Weighted clusters for the transverse-field Ising ferromagnet on the simplex-decorated diamond lattice, J = (−1, −1), h = 2

Spins 1/2 with Pauli matrices X, Y, Z sit on the infinite diamond lattice with every site replaced by a fully connected group of sites, one for each of its bonds. Its 3D cell has eight sites (A1 to A8), and A4(1,0,0) is A4 shifted by (1,0,0) cells. Each cell's 16 bonds form two symmetry classes:
class 1, J₁ = −1: A1–A2, A1–A6, A1–A8, A2–A6, A2–A8, A3–A4, A3–A5, A3–A7, A4–A5, A4–A7, A5–A7, A6–A8 (making tetrahedra)
class 2, J₂ = −1: A1–A3, A2–A4(1,0,0), A5–A8(0,0,1), A6–A7(0,1,0) (making dimers)
H = Σ J ZᵢZⱼ − h Σ Xᵢ counts each bond once, with h = 2. Bound the ground-state energy per site, e.

Bounds are rounded outwards (lower ones down, upper ones up). Gaps and percentages come from the printed numbers.

Let z₁, z₂ be the means of ⟨ZZ⟩ over each class and x that of ⟨X⟩ over the sites. Then e = −1.5 z₁ − 0.5 z₂ − 2x. A site's X term anticommutes with its half of its bonds, of norm 2. Their squares add, so e ≥ −√(2² + 2²) ≥ −2.8285.

Any state bounds e from above. These repeat a unit along the given cell vectors, perhaps with commuting or disjoint gates on top, so that interval arithmetic can evaluate them on the infinite lattice.
optimized unit | repeated by | e ≤
eight unentangled spins | (1,0,0) (0,1,0) (0,0,1) | −2.5 + 10⁻⁶
eight spins with 16 commuting gates exp(−iθSᶻSᶻ), one a bond, in local axes | (1,0,0) (0,1,0) (0,0,1) | −2.5113
one 16-site cluster | (1,0,0) (1,−1,1) (0,1,1) | −2.5112
one 16-site cluster joined by four 4-site gates | (1,0,0) (1,−1,1) (0,1,1) | −2.5135

For Anderson's cluster bound, spread one cell's total couplings, −12 for z₁, −4 for z₂ and −16 for x, over the matching terms in a cluster, to make an operator W. Averaged over its symmetry copies, ⟨W⟩ = 8e in the ground state, so e ≥ λ/8 for its lowest eigenvalue λ. The weights can be tuned, and other terms added with weights that cancel over equivalent places, since neither changes that average. These are six of 36 clusters tried with tuned weights, each the best trade-off of bound and simplicity in its size range, except IV, picked as a weaker contrast:
I, A1 with its four neighbours: A1, A3, A2, A6, A8
II, A1 with three of its four neighbours and three further sites: A1, A2, A6, A8, A4(1,0,0), A5(0,0,−1), A7(0,1,0)
III, a class-1 tetrahedron with its four neighbours: A1, A2, A6, A8, A3, A4(1,0,0), A5(0,0,−1), A7(0,1,0)
IV, a class-1 triangle with three of its four neighbours and three further sites: A1, A2, A8, A3, A4(1,0,0), A5(0,0,−1), A7, A7(1,0,0), A7(0,0,−1)
V, A1 with its four neighbours and six further sites: A1, A3, A2, A6, A8, A4, A5, A7, A4(1,0,0), A5(0,0,−1), A7(0,1,0)
VI, A1 with its four neighbours and seven further sites: A1, A3, A2, A6, A8, A4, A5, A7, A4(1,0,0), A5(0,0,−1), A7(0,1,0), A2(−1,0,0)

The table has certified lower bounds on e, with the number of free weights in brackets. The gap is from a row's best bound to the best trial state's energy, relative to that energy's magnitude, 2.5135.
cluster | sites | bonds by class | equal weights | tuned weights | added pair terms | added three-site terms | gap | seconds
I | 5 | 6+1 | −2.5984 | −2.5592 (3) | −2.5590 (5) | −2.5590 (10) | 1.8% | 0.1
II | 7 | 6+3 | −2.7193 | −2.5321 (3) | −2.5299 (8) | −2.5286 (32) | 0.60% | 0.5
III | 8 | 6+4 | −2.7892 | −2.5261 (1) | none free | none free | 0.50% | 0.2
IV | 9 | 6+3 | −2.6377 | −2.5429 (3) | −2.5397 (8) | −2.5392 (22) | 1.0% | 0.8
V | 11 | 12+4 | −2.6175 | −2.5196 (8) | −2.5169 (28) | −2.5161 (136) | 0.10% | 45
VI | 12 | 12+5 | −2.6560 | −2.5186 (18) | not run | not run | 0.20% | 3
On V, tuned weights close 94% of the gap from −2.6175, added pair terms 2.6% and added three-site terms 0.77%. The 8 sites of III beat the 9 of IV by 0.0131.

Number the sites of III from 1 to 8. Each row's terms share its weight evenly.
for | terms | equal weight | mean in a ground state of that W | tuned weight
z₁ | 1–2, 1–3, 1–4, 2–3, 2–4, 3–4 | −12 | 0.875 | −12
z₂ | 1–5, 2–6, 3–8, 4–7 | −4 | 0.397 | −4
x | 1, 2, 3, 4 | −8 | 0.365 | −14.3
x | 5, 6, 7, 8 | −8 | 0.912 | −1.7
Equal weights let x be 0.365 on site 1 but 0.912 on the equivalent site 5. Tuning gives these two terms the weights −3.6 and −0.43, and both means become 0.567 in a mixture of the tuned W's lowest states. With these rounded weights, interval Cholesky factorization proves W ≥ −20.2086, so e ≥ −2.5261.

The best lower bound is the table's entry for V with added three-site terms, whose certificate isn't printed. So −2.5161 ≤ e ≤ −2.5135, which is 0.0135 to 0.0161 below the unentangled state's −2.5. Quantum Monte Carlo on 1728 sites at temperature 1/10 gives an uncertified −2.5136 ± 0.0003.
uncertified mean | optimum of cluster V | best trial state | difference × coefficient in e
z₁ | 0.7171 | 0.7281 | −0.0165
z₂ | 0.7101 | 0.7194 | −0.0047
x | 0.5426 | 0.5308 | 0.0236
The last column adds up to 0.0024, which differs from cluster V's gap of 0.0026 owing to rounding.

Retuning cluster V, without added terms, at other values of h gives these bounds, beside its uncertified means:
h | e ≥ | z₁ | z₂ | x
0.5 | −2.0314 | 0.98 | 0.98 | 0.12
1 | −2.1258 | 0.94 | 0.94 | 0.25
1.5 | −2.2860 | 0.85 | 0.85 | 0.39
2.5 | −2.8432 | 0.51 | 0.47 | 0.74
3 | −3.2476 | 0.34 | 0.29 | 0.86
4 | −4.1610 | 0.20 | 0.16 | 0.95
Used as a trial state at another h, the original ground state has energy e + (−x)(h − 2), which can't be below that row's bound. Since e ≤ −2.5135, h = 2.5 gives x ≤ (−2.8432 + 2.5135)/(−0.5) ≤ 0.660 and h = 1.5 gives x ≥ (−2.2860 + 2.5135)/0.5 ≥ 0.455.